Moment hierarchy for the mixed-spin (1/2, 1) Heisenberg model on the two-sublattice square-hexagon-dodecagon lattice, J = (1, 0.8, 1)

Spins 1/2 (A sites) and 1 (B sites) sit on the infinite square-hexagon-dodecagon lattice (4.6.12). Its 2D cell has twelve sites (A1 to A6, B1 to B6), and B5(0,1) is B5 shifted by (0,1) cells. Each cell's 18 bonds form three symmetry classes:
class 1, J₁ = 1: A1–B2, A2–B1, A3–B3, A4–B4, A5–B6, A6–B5 (making dimers)
class 2, J₂ = 0.8: A1–B1, A2–B2, A3–B5, A4–B6, A5–B4, A6–B3 (making dimers)
class 3, J₃ = 1: A1–B3, A2–B5(0,1), A3–B4, A4–B2, A5–B1(1,−1), A6–B6(−1,0) (making dimers)
H = Σ J Sᵢ·Sⱼ counts each bond once, with ħ = 1. Bound the ground-state energy per site, e.

Bounds and proved ranges are rounded outwards (lower ends down, upper ends up). Gaps and percentages come from the printed numbers.

Let c₁, c₂, c₃ be the means of ⟨S·S⟩ over each class. Then e = 0.5 c₁ + 0.4 c₂ + 0.5 c₃. Squares give a first bound. Their four-spin terms cancel by S×S = iS, and an unbonded pair is given its extreme S·S.
Let S be A1's spin, and L₁ the spin of B2, L₂ the spin of B1 and L₃ the spin of B3. For U = −3.71 S − 0.5 L₁ − 0.39 L₂ − 0.5 L₃ + iS×(L₁ + 0.77 L₂ + L₃) and V = 1.86 + S·(L₁ + 0.77 L₂ + L₃),
  0 ≤ U†·U + V² = 13.782675 + 12.85 S·L₁ + 10.2781 S·L₂ + 12.85 S·L₃ + L₁² + 1.545 L₁·L₂ + 2L₁·L₃ + 0.596775 L₂² + 1.545 L₂·L₃ + L₃².
On average S·L₁ = c₁, S·L₂ = c₂, S·L₃ = c₃, L₁² = 2, L₁·L₂ ≤ 1, L₁·L₃ ≤ 1, L₂² = 2, L₂·L₃ ≤ 1 and L₃² = 2, so 12.85 c₁ + 10.2781 c₂ + 12.85 c₃ ≥ −24.066225.
Multiplying by 0.03891 gives e ≥ −0.93642 + R, with the remainder R = 0.000007 c₁ + 0.00008 c₂ + 0.000007 c₃ (rounded away from zero). Since c₁ ≥ −1, c₂ ≥ −1 and c₃ ≥ −1, R ≥ −0.0001. So e ≥ −0.9366.

Any state bounds e from above. These repeat a unit along the given cell vectors, perhaps with commuting or disjoint gates on top, so that interval arithmetic can evaluate them on the infinite lattice.
optimized unit | repeated by | e ≤
twelve unentangled spins | (1,0) (0,1) | −0.7 + 10⁻⁶
twelve spins with 18 commuting gates exp(−iθSᶻSᶻ), one a bond, in local axes | (1,0) (0,1) | −0.8744
one 12-site cluster | (1,0) (0,1) | −0.8678
one 12-site cluster joined by four 3-site gates | (1,0) (0,1) | −0.8986

The matrix ⟨P†Q⟩ over any list of operators is positive semidefinite in every state. A ground state averaged over symmetries keeps its energy, so entries can be equated under translations and 6 point operations, and many vanish or coincide by spin symmetries and time reversal. Optimizing over the remaining entries, or moments, is a semidefinite program, whose dual certificate is verified in interval arithmetic. Lists are centred on A1 and B1, with 1 included, and reach is the sum of an operator's sites' distances from the centre, in bonds. For example, with A1, B2, B1 as sites 0 to 2, the matrix's real part, summed over components, includes
P \ Q | S₀ | S₁ | S₂ | iS₀×S₁ | iS₀×S₂
S₀ | 3/4 | c₁ | c₂ | −c₁ | −c₂
S₁ | c₁ | 2 | ⟨S₁·S₂⟩ | c₁ | 0
S₂ | c₂ | ⟨S₁·S₂⟩ | 2 | 0 | c₂
iS₀×S₁ | −c₁ | c₁ | 0 | 1 − (1/2)c₁ | (1/2)⟨S₁·S₂⟩
iS₀×S₂ | −c₂ | 0 | c₂ | (1/2)⟨S₁·S₂⟩ | 1 − (1/2)c₂

rung | operators added (how many at each centre) | moments | e ≥ | relative gap to −0.8986 | uncertified c₁, c₂, c₃ | seconds
1 | Sᵢ to reach 1 (4+4) | 9 | −1.7147 | 91% | −1.22, −1.22, −1.22 | <0.1
2 | Sᵢ to reach 4 (25+25) | 95 | −1.7147 | 91% | −1.22, −1.22, −1.22 | <0.1
3 | Sᵢ·Sⱼ on bonds to reach 7 (30+30) | 253 | −1.1149 | 24% | −0.81, −0.77, −0.81 | <0.1
4 | Sᵢ×Sⱼ on bonds to reach 5 (18+18) | 404 | −0.9636 | 7.2% | −0.71, −0.64, −0.70 | 0.1
5 | rank-2 SᵢSⱼ on bonds to reach 5 (18+18) | 404 | −0.9636 | 7.2% | −0.71, −0.64, −0.70 | 0.1
6 | products of spins two steps apart to reach 2 (24+24) | 830 | −0.9169 | 2.0% | −0.68, −0.60, −0.67 | 0.4
7 | three-spin products to reach 4 (40+40) | 1361 | −0.9117 | 1.5% | −0.68, −0.60, −0.66 | 1
8 | Sᵢ to reach 5 (37+37); Sᵢ×Sⱼ on bonds to reach 11 (66+66); rank-2 SᵢSⱼ on bonds to reach 7 (30+30); products of spins two steps apart to reach 6 (114+114); three-spin products to reach 7 (100+100) | 6942 | −0.9088 | 1.1% | −0.68, −0.60, −0.66 | 71
Rank 2 is the symmetric traceless part of the tensor product, and pairs two steps apart get all three products. Three-spin products live on connected triples, as Sᵢ(Sⱼ·Sₖ) and Sᵢ·(Sⱼ×Sₖ). The levels of a three-arm star require c₁ + c₂ + c₃ ≥ −2, but rungs 1, 2, 3, 4 and 5 have −3.66, −3.66, −2.39, −2.05 and −2.05. Rung 6 has −1.95.

Starting from rung 7's −0.9117, each group of operators is either dropped or extended by one shell, and the extensions' gains were used to choose rung 8:
operators | e ≥ if dropped | next reach (how many) | moments | e ≥ if extended
Sᵢ | −0.9204 | 5 (37+37) | 1686 | −0.9117
Sᵢ·Sⱼ on bonds | −0.9123 | 9 (45+45) | 1554 | −0.9117
Sᵢ×Sⱼ on bonds | −0.9248 | 7 (30+30) | 1665 | −0.9107
rank-2 SᵢSⱼ on bonds | −0.9117 | 7 (30+30) | 1665 | −0.9117
products of spins two steps apart | −0.9144 | 4 (63+63) | 1915 | −0.9106
three-spin products | −0.9169 | 5 (52+52) | 1812 | −0.9114
Dropping Sᵢ×Sⱼ on bonds costs most, 0.0131 or 100% of that rung's gap. Adding Sᵢ·Sⱼ on bonds gained 0.5998 at first, but only 0.0006 of that is lost by dropping them now.

Rung 8 raises the −0.9366 worked out above to −0.9088, with a separate certificate that isn't printed. So −0.9088 ≤ e ≤ −0.8986, which is 0.1986 to 0.2088 below the unentangled state's −0.7. Quantum Monte Carlo on 768 sites at temperature 1/20 gives an uncertified −0.9010 ± 0.0002, 76% of the way from the lower bound to the upper. Minimizing and maximizing a mean under rung 7 and e ≤ −0.8986 bounds it too.
symmetry-averaged mean | rung 8, uncertified | best trial state | proved range
c₁ | −0.678 | −0.676 | −0.787 to −0.553
c₂ | −0.597 | −0.586 | −0.719 to −0.467
c₃ | −0.661 | −0.652 | −0.777 to −0.535
S·S on A1–A2 (2 steps) | 0.214 | not run | 0.149 to 0.246
S·S on A1–A3 (2 steps) | 0.195 | not run | 0.134 to 0.233
S·S on A1–B4 (3 steps) | −0.384 | not run | −0.526 to −0.226
S·S on A1–B5 (3 steps) | −0.373 | not run | not run
S·S on A1–A5 (4 steps) | 0.156 | not run | not run

At other values of J₃, rung 7 and a state with commuting gates, its repeating unit and angles chosen afresh for each row, give these bounds, beside the rung's uncertified means:
J₃ | e ≥ | e ≤ | relative gap | c₁ | c₂ | c₃ | S·S on A1–A2
0.25 | −0.7138 | −0.6740 | 5.9% | −0.79 | −0.68 | −0.35 | 0.24
0.5 | −0.7664 | −0.7308 | 4.9% | −0.76 | −0.66 | −0.48 | 0.24
0.75 | −0.8334 | −0.7979 | 4.4% | −0.72 | −0.63 | −0.59 | 0.23
1.25 | −0.9988 | −0.9590 | 4.2% | −0.64 | −0.57 | −0.73 | 0.20
1.5 | −1.0928 | −1.0503 | 4.0% | −0.60 | −0.53 | −0.78 | 0.19
2 | −1.2960 | −1.2481 | 3.8% | −0.52 | −0.47 | −0.85 | 0.16